Hydrogen in a spherical cavity with a harmonic potential: local-energy bounds

In atomic units, H = −½∇² − 1/r + 0.005r² acts in the 3D continuum region r < 5, with ψ = 0 at r = 5. Bound E, the lowest level with ℓ = 0, from both sides. Levels are counted within that sector.

Bounds, including intermediate ones, are rounded outwards (lower ones down, upper ones up). Gaps and shortfalls come from the printed numbers.

The term 0.005r² is at least 0. Removing the wall at r = 5 lowers every level, to the Coulomb level n = 1, so E ≥ −1²/(2·1²) = −0.5000. The tangent 1/r ≤ (1/8)/r² + 2 turns the empty cavity's Bessel order 1/2 into 0. That function's first positive zero exceeds 2.404, so E ≥ 2.404²/50 − 2 ≥ −1.885.

Put r = 5x and write the radial function as f(x). On 0 < x < 1,
  Hf = [−4x f″ − 8f′ − (40 − 25x³)f]/(200x).
The boundary condition is f(1) = 0. If f > 0 inside, E lies between the extremes of the local energy e = Hf/f (Barta). For e to stay finite, f needs f′(0) = −5f(0) (the cusp) and f″(1) = −2f′(1).

For f = a₀ + a₁x + a₂x² + a₃x³ that means 5a₀ + a₁ = 0, a₀ + a₁ + a₂ + a₃ = 0 and a₁ + 3a₂ + 6a₃ = 0, so f = 3 − 15x + 19x² − 7x³ = (1 − x)(3 − 12x + 7x²). It has a zero between 0 and 1/2, since f(1/2) = −5/8, and gives no bound.

Degree 7 allows:
  f = (1 − x)(22 − 88x + 176x² − 215x³ + 163x⁴ − 70x⁵ + 13x⁶) = 22 − 110x + 264x² − 391x³ + 378x⁴ − 233x⁵ + 83x⁶ − 13x⁷,
  f′ = −110 + 528x − 1173x² + 1512x³ − 1165x⁴ + 498x⁵ − 91x⁶,
  f″ = 528 − 2346x + 4536x² − 4660x³ + 2490x⁴ − 546x⁵,
  200x·Hf = −1936x + 8208x² − 14050x³ + 10090x⁴ + 1976x⁵ − 10183x⁶ + 9970x⁷ − 5825x⁸ + 2075x⁹ − 325x¹⁰,
  e = (−1936 + 6272x − 7778x² + 2312x³ + 4288x⁴ − 5895x⁵ + 4075x⁶ − 1750x⁷ + 325x⁸)/(4400 − 17600x + 35200x² − 43000x³ + 32600x⁴ − 14000x⁵ + 2600x⁶).
Expand both polynomials in x^j(1 − x)^(8 − j):
j | numerator | denominator | ratio
0 | −1936 | 4400 | −0.4400
1 | −9216 | 17600 | −0.5236
2 | −18082 | 35200 | −0.5137
3 | −21060 | 45000 | −0.4680
4 | −16822 | 37600 | −0.4474
5 | −10079 | 20800 | −0.4846
6 | −3928 | 7800 | −0.5036
7 | −825 | 1800 | −0.4583
8 | −87 | 200 | −0.4350
The denominators are positive, so f has no other zero and e is a weighted mean of the ratios. Rows 1 and 8, rounded outwards, prove −0.5237 ≤ E ≤ −0.4350. Subdivision sharpens that to −0.4923 ≤ E ≤ −0.4350, with e least near x = 0.30.

Degree 9 does better:
  f = (1 − x)(111 − 444x + 926x² − 1308x³ + 1369x⁴ − 1063x⁵ + 578x⁶ − 194x⁷ + 30x⁸) = 111 − 555x + 1370x² − 2234x³ + 2677x⁴ − 2432x⁵ + 1641x⁶ − 772x⁷ + 224x⁸ − 30x⁹,
  f′ = −555 + 2740x − 6702x² + 10708x³ − 12160x⁴ + 9846x⁵ − 5404x⁶ + 1792x⁷ − 270x⁸,
  f″ = 2740 − 13404x + 32124x² − 48640x³ + 49230x⁴ − 32424x⁵ + 12544x⁶ − 2160x⁷,
  200x·Hf = −10680x + 52432x² − 122025x³ + 170885x⁴ − 144158x⁵ + 51438x⁶ + 33293x⁷ − 58960x⁸ + 42225x⁹ − 19300x¹⁰ + 5600x¹¹ − 750x¹²,
  e = (−10680 + 41752x − 80273x² + 90612x³ − 53546x⁴ − 2108x⁵ + 31185x⁶ − 27775x⁷ + 14450x⁸ − 4850x⁹ + 750x¹⁰)/(22200 − 88800x + 185200x² − 261600x³ + 273800x⁴ − 212600x⁵ + 115600x⁶ − 38800x⁷ + 6000x⁸).
Expand both polynomials in x^j(1 − x)^(10 − j):
j | numerator | denominator | ratio
0 | −10680 | 22200 | −0.48108
1 | −65048 | 133200 | −0.48835
2 | −185105 | 385000 | −0.48079
3 | −330100 | 687200 | −0.48036
4 | −402538 | 831000 | −0.48440
5 | −346428 | 713400 | −0.48560
6 | −212283 | 440800 | −0.48159
7 | −93335 | 193600 | −0.48210
8 | −28355 | 58400 | −0.48553
9 | −5283 | 11000 | −0.48027
10 | −483 | 1000 | −0.48300
Rows 1 and 9 prove −0.48835 ≤ E ≤ −0.48027. Subdivision sharpens that to −0.48378 ≤ E ≤ −0.48108, with e least near x = 0.15.

The next level in the sector is Δ ≈ 0.669 higher. Polynomials fitted to flatten e about a numerical solution's energy, checked exactly, give:
degree | lower | upper | gap/Δ | seconds
5 | −0.67 | −0.24 | 0.64 | 0.008
7 | −0.492 | −0.471 | 0.031 | 0.02
9 | −0.48365 | −0.48295 | 0.0010 | 0.01
11 | −0.483309 | −0.483293 | 2.4e-5 | 0.02
14 | −0.483301010 | −0.483300977 | 4.9e-8 | 0.03

At E ≈ −0.4833 the eigenfunction's series begins 1 − 5x + 12.4x² − 20.4x³ + 25.4x⁴ − 25.9x⁵, and f/111 begins 1 − 5x + 12.3x² − 20.1x³ + 24.1x⁴ − 21.9x⁵. The printed f of degree 9 has ⟨r⟩ ≈ 1.409, against 1.409 for the eigenfunction (both uncertified). Its bounds are 0.0040 Δ apart, while its mean energy is only 7.8e-8 Δ above E (from unrounded values). The comparison bounds fall short of the best upper bound by 0.025 Δ (free atom) and 2.1 Δ (inverse-square tangent).

Local-energy bounds on the same level as the outer wall moves:
outer wall's r | lower | upper
3.5 | −0.45457 | −0.45456
4.5 | −0.47988 | −0.47987
5 | −0.48331 | −0.48330
6.5 | −0.48556 | −0.48555